Ground-state bootstrap of two coupled Kerr oscillators with one-photon driving

Bosonic modes a and b have, with no cut-off on the number of quanta,
  H = a†²a² − 4a†a − 2(a† + a) + b†²b² − 4b†b − 2(b† + b) + (a†b + b†a).
Bound its lowest eigenvalue E₀ on both sides.

Bounds, including derived ones, are rounded outwards (lower ones down, upper ones up). Widths and growth factors come from the printed numbers, and keep two significant digits.

Means are taken in a ground state, averaged over (a, b) → (b, a) and complex conjugation, so they are real. The equations of motion are
  [a, H] = 2a†a² − 4a + b − 2
  [b, H] = 2b†b² + a − 4b − 2
Stationarity, ⟨[O, H]⟩ = 0, gives
  O = a: 2⟨a†a²⟩ − 4⟨a⟩ + ⟨b⟩ − 2 = 0
  O = a²: 4⟨a†a³⟩ − 6⟨a²⟩ + 2⟨ab⟩ − 4⟨a⟩ = 0
  O = ab: 2⟨a†a²b⟩ + 2⟨b†ab²⟩ + ⟨a²⟩ − 8⟨ab⟩ + ⟨b²⟩ − 2⟨a⟩ − 2⟨b⟩ = 0
  O = b: 2⟨b†b²⟩ + ⟨a⟩ − 4⟨b⟩ − 2 = 0
No operator lowers the ground energy, so ⟨O†[H, O]⟩ ≥ 0:
  O = a: −2⟨a†²a²⟩ + 4⟨a†a⟩ − ⟨b†a⟩ + 2⟨a⟩ ≥ 0
  O = a†: 2⟨a†²a²⟩ + ⟨b†a⟩ − 2⟨a⟩ − 4 ≥ 0
  O = a†a: −⟨b†a⟩ + 2⟨a⟩ ≥ 0
  O = a†b: 2⟨a†²b†a²b⟩ − 2⟨a†b†²ab²⟩ − ⟨a†b†a²⟩ + 4⟨a†b†ab⟩ + ⟨b†²ab⟩ − 2⟨b†²b²⟩ + 2⟨a†ab⟩ − 2⟨b†ab⟩ − ⟨b†a⟩ + 2⟨b⟩ ≥ 0

For a short certificate, H equals −21.6 + v†Gv, where the positive pivots of G's Gaussian elimination show that it is a sum of squares:
  v = (b†b, a†a, b, a, b†, a†, 1), G = [1, 0, 0.295, 0.24, −0.295, −0.24, −3.01; 0, 1, 0.24, 0.295, −0.24, −0.295, −3.01; 0.295, 0.24, 0.831, 0.82, 0, 0, −3; 0.24, 0.295, 0.82, 0.831, 0, 0, −3; −0.295, −0.24, 0, 0, 0.189, 0.18, 1.295; −0.24, −0.295, 0, 0, 0.18, 0.189, 1.295; −3.01, −3.01, −3, −3, 1.295, 1.295, 21.222], pivots ≈ 1.0, 1.0, 0.69, 0.016, 0.014, 0.0080, 0.22
So E₀ ≥ −21.6.

By themselves, squares O†O with O above degree 2 add nothing, since their leading terms can't cancel. They count in the rows that impose both ⟨O†O⟩ ≥ 0 and ⟨O†[H, O]⟩ ≥ 0. The table has the least and greatest ⟨H⟩ that the constraints allow, for all O up to a degree, from exactly checked semidefinite duals. The width between them is relative to 3.24, the best upper bound's gain over the best coherent state, whose energy is about −16.5.

constraints | free moments | lower | upper | width | seconds
squares only | 21 | −19.91 | none | — | 0.03
both, degree 2 | 29 | −19.89 | −13.07 | 2.1 | 0.09
both, degree 3 | 66 | −19.760 | −19.12 | 0.20 | 0.6
both, degree 4 | 123 | −19.739586 | −19.57 | 0.052 | 5
both, degree 5 | 204 | −19.73951280 | −19.73951274 | 1.9×10⁻⁸ | 54

A trial state with 30 oscillator states a mode gives E₀ ≤ −19.73951279. With constraints left out at degree 4, each bound's distance from the opposite end of the best interval, [−19.73951280, −19.73951279], grows by the factor in brackets:

restriction | lower | upper
O above degree 2 only annihilates | −19.822 (×1100) | −13.71 (×36)
O above degree 2 has at most one creation operator | −19.759 (×270) | −16.51 (×19)
no O above degree 2 mixes modes | −19.776 (×500) | −18.33 (×8.3)
⟨O†[H, O]⟩ ≥ 0 only to degree 3, stationarity kept | −19.74032 (×11) | −19.41 (×1.9)
⟨O†O⟩ only to degree 3 | −19.7468 (×100) | −19.50 (×1.4)

With ⟨H⟩ at most the trial state's energy, the constraints bound other means, beside uncertified values.

mean of | certified at degree 4 | an optimum with squares only
a†a | [2.86141, 2.86237] | 2.88
a†²a² | [5.9194, 5.9240] | 5.98
a† + a | [2.08721, 2.08818] | 1.99
a†² + a² | [−0.0788, −0.0768] | −0.50
a†b + b†a | [−0.3394, −0.3346] | −0.84
a†b† + ab | [4.5518, 4.5543] | 4.54
a†b†ab | [8.2749, 8.2802] | 8.33

The best coherent state, rounded to a = 1 + 1.2i and b = 1 − 1.2i, gives E₀ ≤ −16.492. On the Fock states |2, 2⟩, |2, 3⟩, |3, 2⟩, |3, 3⟩, |4, 3⟩,
  H = [−12, −2√3, −2√3, 0, 0; −2√3, −12, 3, −2√3, 0; −2√3, 3, −12, −2√3, 0; 0, −2√3, −2√3, −12, −4; 0, 0, 0, −4, −10],
and the vector (0.69, 0.63, 0.63, 1, 0.48) gives E₀ ≤ −18.2. The ratio ⟨a†²a²⟩/⟨a†a⟩² is in [0.7224, 0.7236], so the number distribution is narrower than Poisson's. The covariance of a†a and b†b is positive, in [0.081, 0.093].